Torsional levels of 2,5-difluorophenol

Let φ be the C(also bonded to C and F)–C–O–H dihedral angle of 2,5-difluorophenol (SMILES Oc1cc(F)ccc1F). In cm⁻¹, on 2π-periodic functions,

H = −F d²/dφ² + V, F = 20.9, V = 1182 − 464 cos φ − 718 cos 2φ − 16 cos 3φ + 16 cos 4φ.

V was fitted to MP2/def2-TZVP energies along a relaxed scan (rms error 2 cm⁻¹), and F to the inverse reduced moment of inertia; the rounded numbers define H. Let E₀ < E₁ < … be the levels whose states are even in φ. Bound the ground level E₀ and the spacings above it, and find what they prove about the shape of 2,5-difluorophenol. All claims are about this model, not about experiment.

Bounds, including derived ones, the tabulated min U and any figure marked "at least", are rounded outwards (lower ones down, upper ones up). Percentages come from the printed numbers.

Between 0° and 180°, V peaks at 98° (1943.9). The well at 0° has V = 0.00 and V″ = 3224.0, so its harmonic quantum is √(2·20.9·3224.0) = 367.10 and its harmonic ground level 183.55. The well at 180° has V = 960.00 and V″ = 2008.0, so its harmonic quantum is √(2·20.9·2008.0) = 289.71 and its harmonic ground level 1104.86.

For any S(φ), Barta's inequality with exp S gives E₀ ≥ min U, where U = V − 20.9(S″ + S′²). A cosine series S makes U a polynomial in cos φ, whose minimum is checked by Sturm's theorem.

S = 8.58 cos φ gives U ≈ 412.709 − 284.678 cos φ + 51.291 cos 2φ − 16.000 cos 3φ + 16.000 cos 4φ, with the minimum 178.831 at 14°.

S = 9.144 cos φ − 0.138 cos 2φ gives a U with the minima 179.484 at 13° and 179.686 at 87°.

S = 8.9706158 cos φ − 0.0462213 cos 2φ − 0.0211971 cos 3φ gives a U with the minima 179.634256 at 10° and 179.634271 at 32°.

cosines in S | best min U found | distance to the upper bound 179.635219, relative to the zero-point energy 180 | time
1 | 178.83 | 0.45% | 80 ms
2 | 179.48 | 0.086% | 100 ms
3 | 179.63425 | 0.00054% | 200 ms

Excited levels need another argument. Keep cos mφ for m ≤ M. Within the omitted waves H ≥ 20.9m², and only the first 4 of them couple back, so a finite matrix bounds every level from below. That floor passes E₂ only from m ≈ √(1101/20.9) = 7.3. The upper ends are Ritz values, and the results after this table use M = 20. Rows that would repeat the one above are left out.

M | E₀ | E₂ | time
4 | [98, 209] | [640, 1198] | 7 ms
8 | [179.55, 179.75] | [1100.683, 1100.717] | 8 ms
12 | [179.635211, 179.635240] | [1100.707078, 1100.707079] | 8 ms
16 | [179.635218, 179.635219] | [1100.707078, 1100.707079] | 10 ms

In this table Barta's bound with 3 cosines is passed at M = 12. The lowest harmonic level, 183.55, is too high by at least 3.9.

With E₁ in [862.9586, 862.9587], the spacing E₁ − E₀ is 683.32 to 683.33. The same truncation works in the other sector, where the bounds are subtracted before rounding. Among sin mφ, the lowest level is 350.79 to 350.80 above E₀. E₀ is about 1764.3 below the lowest peak, at 98°.

Which levels belong to the well at 180°? A Ritz vector's residual, over the certified distance to the neighbouring levels, bounds the error in any probability (Davis–Kahan), here by 2×10⁻⁷. The weights from 98° to 180°, with its symmetric images, are:

level | energy | weight
E₀ | [179.635218, 179.635219] | ≤ 0.001
E₁ | [862.9586, 862.9587] | ≤ 0.001
E₂ | [1100.707078, 1100.707079] | ≥ 0.999

So E₂ is the first of these levels to lie mostly in that range, and it is below the well's rim, 1943.9. That conformer of 2,5-difluorophenol is 921.07 to 921.08 cm⁻¹ above the ground level. Against the well at 0°, the minima alone would say 960.00, and the harmonic levels 921.31.

Gaps and ratios use the printed bounds unless stated. Intermediate decimals and uncertified values are each rounded from full precision.